Ground state of 27 particles with the Yukawa repulsion exp(−3r)/r in a 2D harmonic trap

27 identical classical particles move in 2 dimensions, each with the energy U = ρ²/2 at distance ρ from the centre. Each of the 351 pairs adds v = exp(−3r)/r, with r the straight-line distance. Enclose the lowest energy E₀ over all configurations.

Bounds are rounded outwards (lower ones down, upper ones up). Gaps come from the printed bounds.

The tangent in r² at r = 1.35 gives v ≥ 0.045491 − 0.01788r² (rounded outwards). As Σ_pairs r² ≤ 27 Σρ², each particle is left with U − 0.48276ρ² ≥ 0, and E₀ ≥ 15.9. A regular 27-gon at ρ = 1.6 has the distances 0.371, 0.738, 1.094, 1.436, 1.758, 2.057, 2.328, 2.567, 2.771, 2.938, 3.066, 3.151, 3.195. Unrounded, they give v = 0.883, 0.148, 0.0343, 0.00937, 0.00291, 0.00102, 0.000399, 0.000176, 8.84×10⁻⁵, 5.05×10⁻⁵, 3.31×10⁻⁵, 2.49×10⁻⁵, 2.15×10⁻⁵, with U = 1.28, so E₀ ≤ 63.8.

The best of 600 numerical descents (one mirror line), with its particles grouped by ρ, and with distances and energies from the unrounded positions:
particles | ρ | azimuths φ (°) | nearest r | ΣU | Σv within
4 | 0.37 to 0.48 | 30 122 214 302 | 0.59 to 0.6 | 0.3557 | 1.3325
10 | 0.9 to 1.1 | 30 67 103 140 176 214 251 285 319 353 | 0.61 to 0.63 | 5.0037 | 2.7502
13 | 1.57 to 1.69 | 0 26 54 81 108 135 163 190 217 243 270 302 333 | 0.66 to 0.74 | 17.4204 | 1.6968
Pairs between rows add 3.4161 (1 with 2), 0.3688 (1 with 3), 4.1554 (2 with 3). The total, verified and rounded up, gives E₀ ≤ 36.500.

Let K(x, x′) = Σ_m K_m(ρ, ρ′) cos m(φ − φ′). If each K_m is a positive semidefinite form in a few functions of ρ, then Σ_ij K, with i = j included, is a sum of squares. Subtracting it and sharing the one-body terms among the pairs gives E₀ ≥ 351 min [v − 2K(x, x′) + W(x) + W(x′)] with W = [U − K(x, x)]/26. With functions adapted to the trial configuration above, a semidefinite program picks K at sampled positions, and the minimum is then bounded rigorously on small cells, and far out by the growth of U. Its dual, the relaxed optimum, is a pair distribution that no configuration need have. The table gives its (uncertified) particle count and mean ρ in zones cut midway between the rows above. Gaps are relative to 27a|v′(a)| = 18.8, with a = 0.629 the median nearest distance.
functions for m = 0, 1, … | relaxed optimum | lower bound | gap | seconds
4 2 2 1 1 | 5.37 at 0.4, 16.34 at 1.06, 5.29 at 1.6 | 26.53 | 53% | 5.0
5 3 3 2 2 1 1 1 | 6.27 at 0.52, 8.94 at 1.06, 11.79 at 1.51 | 31.90 | 24% | 5.5
6 5 4 4 3 3 2 2 2 1 1 1 | 4.12 at 0.44, 9.03 at 0.94, 13.85 at 1.58 | 35.43 | 5.7% | 5.7
8 7 6 6 5 5 5 4 4 3 3 2 2 2 1 1 1 | 4.44 at 0.44, 9.39 at 1, 13.17 at 1.63 | 36.339 | 0.86% | 15
11 9 9 8 8 7 7 6 6 6 5 5 4 4 4 3 3 2 2 2 2 1 1 1 | 3.99 at 0.42, 9.61 at 0.99, 13.4 at 1.62 | 36.382 | 0.63% | 43

A harmonic costs nothing on a thin ring where its own sum vanishes. On the trial's largest row, the unrounded angles give Σ_ij cos m(φ − φ′) = 0.07, 0.12, 0.1, 0.03, 0.01, 0.03, 0.0005, 0.2, 0.48, 1.41, 2.62, 4.61, 135.59, 18.19 for m = 1 to 14. Of the best kernel's gap of 0.118 (with shares from unrounded values), 19% is the trial's Σ_ij K, led by m = 0 (4%). Passing from sampled positions to whole cells loses 52%, and the rest is pairs above the minimum.

The number n of particles with ρ < 1.3125 is 14 in the trial and 13.6 in the best kernel's relaxed optimum. Once n is fixed, pairs with two, one or no particles there can have separate minima. For n = 14 a new kernel gives 91 × 0.104254 + 182 × 0.103744 + 78 × 0.103173 ≥ 36.416. One more kernel is made for n = 0 to 13 together and one for n = 15 to 27 together (111 s in all), and each n takes the best bound from any kernel, the earlier ones included:
n | E, at least
0 to 10 | 36.502
11 | 36.475
12 | 36.447
13 | 36.418
14 | 36.416
15 | 36.436
16 | 36.467
17 | 36.497
18 to 27 | 36.528
Bounds above 36.500 rule out all but n = 11 to 17 for a ground state. In all, 36.416 ≤ E₀ ≤ 36.500, a gap of 0.45% against the tangent's 110%.